Searching for the best lower bound from a fixed number of operators: one C–H σ bond and one lone pair of the methyl anion with its C–H4 bond stretched to 1.80 Å

The methyl anion (CH₃⁻, SMILES [CH3-]), with its C–H4 bond stretched from 1.15 to 1.80 Å. We keep 4 electrons in 3 localized RHF/def2-SVP orbitals, and freeze the other 6. Filled in the mean field: 1 = σ(C–H4), 2 = sp(C). Empty: 3 = σ*(C–H4).

Let a_p and b_p remove an up and a down electron from orbital p, and E_pq = a_p†a_q + b_p†b_q. Then H = Σ h_pq E_pq + ½ Σ (pq|rs) (E_pq E_rs − δ_qr E_ps) is defined by these rounded integrals, with h_pq = h_qp and (pq|rs) = (qp|rs) = (rs|pq). Any others are set to zero. That can drop small repulsion integrals. With that and the rounding, this H is only a model of the active space. Energies are in millihartree.
h11 = −1214, h22 = −1358, h33 = −1109, h12 = −97, h13 = −137, h23 = −66
(11|11) = 479, (11|22) = 315, (11|33) = 437, (22|22) = 604, (22|33) = 457, (33|33) = 535
(12|12) = 16, (13|13) = 127, (23|23) = 49
(11|12) = 21, (11|13) = −59, (11|23) = 36, (22|12) = 11, (22|13) = 111, (33|12) = 19, (33|13) = 51, (33|23) = 25
(12|13) = 6, (12|23) = 26, (13|23) = −2

E₀ is the lowest energy of this finite-basis H for 4 electrons with total spin 0. ⟨H⟩ is linear in the moments γ_pq = ⟨E_pq⟩ and Γ(pq|rs) = ⟨E_pq E_rs⟩ − δ_qr γ_ps, the spin-free one- and two-electron reduced density matrices (RDMs). As H is real, we can take the state to be real, with γ_pq = γ_qp and Γ(pq|rs) = Γ(rs|pq) = Γ(qp|sr). Minimizing ⟨H⟩ over all values of the moments that meet a chosen set of necessary conditions is a semidefinite program, and gives a lower bound (the variational 2-RDM method, or bootstrap).

Our operators are the excitations E_pq, the triplet excitations M_pq = √6 b_p†a_q, the singlet pairs S_pq = b_q a_p + b_p a_q, the triplet pairs T_pq = √6 a_q a_p, the hole pairs S† and T†, and c_p = √2 a_p and c†. The square roots only clear fractions. Averaging a state over all directions of its spin leaves γ and Γ unchanged, so we always do so, for trial states too. Then γ and Γ determine the averages of our operators' products. Normal ordering gives
⟨M_pq†M_rs⟩ = 3δ_pr γ_qs − Γ(qp|rs) − 2Γ(qs|rp)
⟨S_pq†S_rs⟩ = Γ(pr|qs) + Γ(ps|qr)
For holes, add 2δ_pq w_rs + 2δ_rs w_pq − δ_ps w_rq − δ_rq w_ps to each Γ(pq|rs), where w = δ − γ.

The N-representability conditions that we impose are:
- Sum rules, two for the number of electrons and one for the total spin: R = Σ γ_pp − 4, R_pq = Σ_r Γ(pq|rr) − 3γ_pq and V_pq = Σ_r Γ(pr|rq) are zero.
- Box bounds: 0 ≤ γ_pp ≤ 2, 0 ≤ Γ(pp|qq) ≤ 4, and any other γ is within ±1 and Γ within ±2.
- ⟨A†A⟩ ≥ 0 for each single operator A above.
- The square O†O has ⟨O†O⟩ ≥ 0 for every real combination O of the operators in a chosen basis, so that their moment matrix ⟨A†B⟩ is positive semidefinite. It has a block for each type of operator, and the constant 1 counts as type E. Complete blocks give the P (S, T), Q (S†, T†) and G (E, M) conditions. With only two holes, Q alone would already be exact.

This H is small enough to diagonalize, so we do that first. To make a trial state, we take the main kets of the exact lowest state, and optimize and round their amplitudes. This trial state, which we don't normalize, gives an upper bound. In its kets, pq creates the singlet pair a_p†b_q† + a_q†b_p†, and pp creates a_p†b_p†.
ψ = 50|11 22⟩ − 9|22 33⟩ − 3|11 33⟩ + 2|13 22⟩ − |12 33⟩
Its energy is U ≈ −2858.009, and its correlation energy, counted from its first ket, is 25. The orbitals hold 1.93, 1.99 and 0.07 electrons, each rounded separately. By the gap we mean U minus the lower bound, and by a gain or loss a rise or fall of the lower bound. We also solve with complete blocks beforehand, and use that bound and E₀ to judge our progress and decide when to stop.

We start with an empty basis. The bound is then −4417.

We may add 8 operators, and want the smallest gap. We first choose them greedily. At each step we look for single operators or small groups that would rule out the current minimizer, and shortlist them, mainly by cheap estimates that use ψ. We try each candidate by solving again, and keep the one that raises the bound most per operator. Those that we show or work through are picked afterwards: the winner, and a sample that favours large gains and violations. Choices are made before rounding, and ties or very near ties are broken arbitrarily. Gains, losses and computed bounds follow from the rounded gaps, so a very small gain or loss shows as zero. Moments, matrix entries, weights and other diagnostics are each rounded from unrounded values, so they can disagree in the last digits, or show as zero when small. Numbers are computed in floating point unless they are called proved. Proved bounds are rounded outwards, and the windows between them come from the printed numbers, as do percentages. By the minimizer we mean the optimal moments, taken near their analytic centre if they aren't unique.

The dual solution is a certificate: it writes ⟨H⟩ as the bound plus nonnegative terms, such as weighted squares. A term's slack is its value in ψ, so the slacks add up to the gap and show where the bound, or ψ, falls short. In a tight certificate, an operator's square can therefore have a large weight only if the operator nearly annihilates ψ. A certificate's split into squares isn't unique, so squares that we quote in different places can come from different splits.

Step 1. The gap is 1559. We try 22 candidates, and show 13.
Terms with most slack, taking at most one from each block: 220(2 − Γ(11|13)) has 423; 131(2 + Γ(13|22)) has 278; 127(2 + Γ(13|13)) has 210.
(a) The minimizer has Γ(12|22) = 2 (0.01 in ψ; coefficient 22 in ⟨H⟩, counting every term with this moment) and Γ(11|23) = −2 (0.00 in ψ; coefficient 72 in ⟨H⟩). For A = M12, B = M13 and C = M22,
⟨A†A⟩ = 3γ22 − 2Γ(11|22) − Γ(12|21) = 0
⟨A†B⟩ = 3γ23 − 2Γ(11|23) − Γ(12|31) = 6, ⟨B†B⟩ = 3γ33 − 2Γ(11|33) − Γ(13|31) = 0
⟨A†C⟩ = −3Γ(12|22) = −6, ⟨B†C⟩ = −2Γ(12|23) − Γ(13|22) = 6, ⟨C†C⟩ = 3γ22 − 3Γ(22|22) = 0
So O = A − B + C has ⟨O†O⟩ = −36, against 0.3 in ψ.
Adding M12, M13 and M22 would constrain Γ(13|22), Γ(12|23), Γ(11|23), Γ(12|22) and Γ(12|31), whose box-bound terms have slack 278 + 80 + 56 + 40 + 12 = 466. They gain 452.
(b) The minimizer has Γ(12|22) = 2 (0.01 in ψ; coefficient 22 in ⟨H⟩) and Γ(11|13) = 2 (0.08 in ψ; coefficient −118 in ⟨H⟩). For A = M12, B = M13, C = M11 and D = M22,
⟨A†A⟩ = 3γ22 − 2Γ(11|22) − Γ(12|21) = 0
⟨A†B⟩ = 3γ23 − 2Γ(11|23) − Γ(12|31) = 6, ⟨B†B⟩ = 3γ33 − 2Γ(11|33) − Γ(13|31) = 0
⟨A†C⟩ = 3γ12 − 3Γ(11|12) = 6, ⟨B†C⟩ = 3γ13 − 3Γ(11|13) = −6, ⟨C†C⟩ = 3γ11 − 3Γ(11|11) = 0
⟨A†D⟩ = −3Γ(12|22) = −6, ⟨B†D⟩ = −2Γ(12|23) − Γ(13|22) = 6, ⟨C†D⟩ = −Γ(11|22) − 2Γ(12|21) = 0, ⟨D†D⟩ = 3γ22 − 3Γ(22|22) = 0
So O = A − B − 0.8C + 0.8D has ⟨O†O⟩ = −50, against 0.3 in ψ.
Adding M11, M12, M13 and M22 would constrain Γ(11|13), Γ(13|22), Γ(12|23), Γ(11|23) and 3 more, whose box-bound terms have slack 423 + 278 + 80 + 56 + 107 = 944. They gain 892.
Gains from other candidates: E11 and E13 → 203; E12, E21, E22 and E23 → 484; M11, M12 and M13 → 536; M11 and M13 → 440; M11 and M23 → 68; M11 and M31 → 391; S11 and S13 → 391; S12 and S23 → 289; S11† and S13† → 440; S11† and S33† → 234; S12† and S23† → 344.
We keep M11, M12, M13 and M22.

In tables, O combines the new operators, and perhaps some already in the basis, so that its square has a negative average at the minimizer.

Step 2. The gap is 667. We try 22 candidates, and show 9.
Terms with most slack: 127(2 + Γ(13|13)) has 210; 52(2 + Γ(12|32)) has 104; 50(2 + Γ(23|33)) has 100.
The off-diagonal moments that lower the minimizer's energy most, relative to ψ, are Γ(13|13) = −2 (−0.35 in ψ; coefficient 127 in ⟨H⟩), γ12 = 1 (0.01 in ψ; coefficient −194 in ⟨H⟩) and Γ(12|32) = −2 (0.00 in ψ; coefficient 52 in ⟨H⟩).
The minimizer has Γ(23|33) = −2 (0.00 in ψ; coefficient 50 in ⟨H⟩), Γ(12|13) = −2 (0.00 in ψ; coefficient 12 in ⟨H⟩), Γ(13|13) = −2 (−0.35 in ψ; coefficient 127 in ⟨H⟩), Γ(11|11) = 2, Γ(22|33) = 0, Γ(23|32) = 0 and Γ(33|33) = 0. For O = S23 + S33 + 0.7 S11,
⟨O†O⟩ = [Γ(22|33) + Γ(23|32)] + 2Γ(33|33) + 0.98Γ(11|11) + 4Γ(23|33) + 2.8Γ(12|13) + 2.8Γ(13|13) = 0.00 + 0.00 + 1.96 − 8.00 − 5.60 − 5.60 = −17.24, against 1.1 in ψ.
Adding S11, S23 and S33 would constrain Γ(13|13), Γ(23|33) and Γ(12|13), whose box-bound terms have slack 210 + 100 + 24 = 334. They gain 287.
Other candidates:
add | O | ⟨O†O⟩ | in ψ | gain
E13, E31 | E13 + 0.6 E31 | −1.7 | 0.35 | 203
M23 | M12 − M23 | −12 | 0.2 | 276
M31 | M12 − 0.6 M31 | −5.0 | 2.3 | 245
M32 | M13 + 0.6 M32 | −5.0 | 2.1 | 53
S11†, S22†, S33† | S11† + S22† + 0.7 S33† | −17 | 0.8 | 347
S11†, S23† | S11† + S23† | −8.0 | 0.12 | 24
S13†, S22† | S13† + S22† | −8.0 | 0.04 | 104
S22†, S23† | S22† − S23† | −8.0 | 0.01 | 100
We keep M23, which moves an electron from σ*(C–H4) to sp(C) and flips its spin. Since M23 puts an electron into the nearly full sp(C), it nearly annihilates ψ, and its square averages to only 0.023 there. The new certificate has M23 in the square of M11 + 0.87 M13 + 0.67 M23 − 0.63 M12 + …, with weight 21, and its cross terms with M23 supply all of the coefficient 52 of Γ(12|32) in ⟨H⟩.

Steps 3 to 5, showing only what we keep:
step | gap | add | O | ⟨O†O⟩ | in ψ | gain
3 | 391 | M31 | M12 + M13 − M31 | −18 | 4.1 | 244
4 | 146.9 | M32 | M23 − 0.8 M32 | −6.4 | 3.2 | 73.9
5 | 73.0 | M21 | M12 − M21 | −12 | 0.3 | 66.0

With 8 operators added, the bound is −2865.01 and the gap is 7.00.

Later choices can make earlier ones redundant, so we next try swaps. We take out each of the added operators in turn, try up to 20 likely others in its place, and list the best of them. For up to seven rounds we make the best swap, unless it gains very little. After the first round, a table may show only the best swap and a random sample of the others.

Swap 1. The gap is 7.00.
take out | gap without it | put in | gap then
M11 | 449 | M33 | 7.00
M12 | 85.5 | – | –
M13 | 405 | – | –
M21 | 73.0 | – | –
M22 | 113.0 | M33 | 7.00
M23 | 123.1 | – | –
M31 | 233.1 | – | –
M32 | 97.4 | – | –
These swaps would gain very little, if anything, so we stop.

A greedy search favours the blocks that it has already opened. So for each block that lacks more than 3 operators at the start, we also try filling it first, and using the others only once it stops gaining. In both stages we undo any last steps that gain little per operator. These are the operators picked, with the gap after each:
Block E first: E12, E21, E22 and E23 → 1075; E11, E13 and E31 → 125.6; E32 → 39.8.
Block M first: we end with the same operators as the greedy search.
Block S first: S11 and S13 → 1168; S33 → 911; S12, S22 and S23 → 230.9; S11† and S13† → 135.5.
Block S† first: S11† and S13† → 1119; S33† → 715; S22† → 484; S23† → 327; S12† → 0.076.
We also try a beam search, with a tighter shortlist. It extends each basis by only its most promising candidates, and keeps the best four such bases of each size, counting those with equal gaps as one. It ends with the same operators as the greedy search.

We can also work downwards, by completing blocks and then repeatedly dropping the new operators that the certificate needs least, until few enough are left:
blocks completed | new operators | gap with them all | left after pruning | gap
all | 43 | 0.076 | M23, M33, S11†, S12†, S13†, S22†, S23†, S33† | 0.076
We also try completing block E or block M, but even that doesn't beat the greedy choice, so we don't prune them.

The best choice that we kept is S11†, S12†, S13†, S22†, S23† and S33†, with a gap of 0.076 against the greedy 7.00. It has 0 operators in common with the greedy choice.

Completing every block, which gives all of P, Q and G, would leave a gap of 0.076. Adding the T1 and T2 conditions as well, ⟨O†O + OO†⟩ ≥ 0 for every cubic O, would leave 0.076.

For a proof in whole numbers, we take the conditions that we chose, and leave out operators or split blocks wherever that loses little. We then search for whole numbers near their sum-of-squares certificate for 40⟨H⟩, by lattice reduction and simulated annealing, having found nothing good enough for 10⟨H⟩ or 20⟨H⟩. Each Gram matrix Z below is given by its lower triangle. It is positive semidefinite, since in Gaussian elimination every pivot is positive, and so Σ Z_AB ⟨A†B⟩ ≥ 0.

S12†: 10922
S13†: 340 9322
S11†: 920 −2200 7931
S22†: 720 520 160 7201
S23†: 1720 840 120 −500 6182
S33†: −40 0 1270 490 0 251
Pivots: 10922, 9311, 7320, 7120, 5780, 0.15

Sum rules: 15 R − 1131 R11 − 160 R12 + 5440 R13 + 2809 R22 + 2200 R23 + 9289 R33 − 5151 V11 − 1840 V12 − 1360 V13 − 5131 V22 − 200 V23 + 909 V33
Subtract the averages of all these from 40⟨H⟩. For example, these coefficients of 40⟨H⟩ split as follows:
γ12: −7760 = −8240 (S†) + 480 (sum rules)
γ13: −10960 = 5360 (S†) − 16320 (sum rules)
Γ(11|13): −4720 = −8800 (S†) + 4080 (sum rules)
Γ(12|21): 640 = 10922 (S†) − 10282 (sum rules)
Γ(12|23): 2080 = 3440 (S†) − 1360 (sum rules)
Γ(13|13): 5080 = 5080 (S†)
Γ(13|22): 8880 = 3440 (S†) + 5440 (sum rules)
Γ(23|23): 1960 = 1960 (S†)
Γ(23|32): 1960 = 6182 (S†) − 4222 (sum rules)
Every moment cancels, and the remainder is −114324.
So E₀ ≥ −114324/40. The computed bound was −2858.085, so this shorter proof gives up 0.015.

With the trial state, we have proved −2858.100 ≤ E₀ ≤ −2858.008, a window of 0.092, or 0.37% of ψ's correlation energy. Our earlier diagonalization gave E₀ ≈ −2858.085, so the lower bound is off by 0.015 and the upper by 0.077.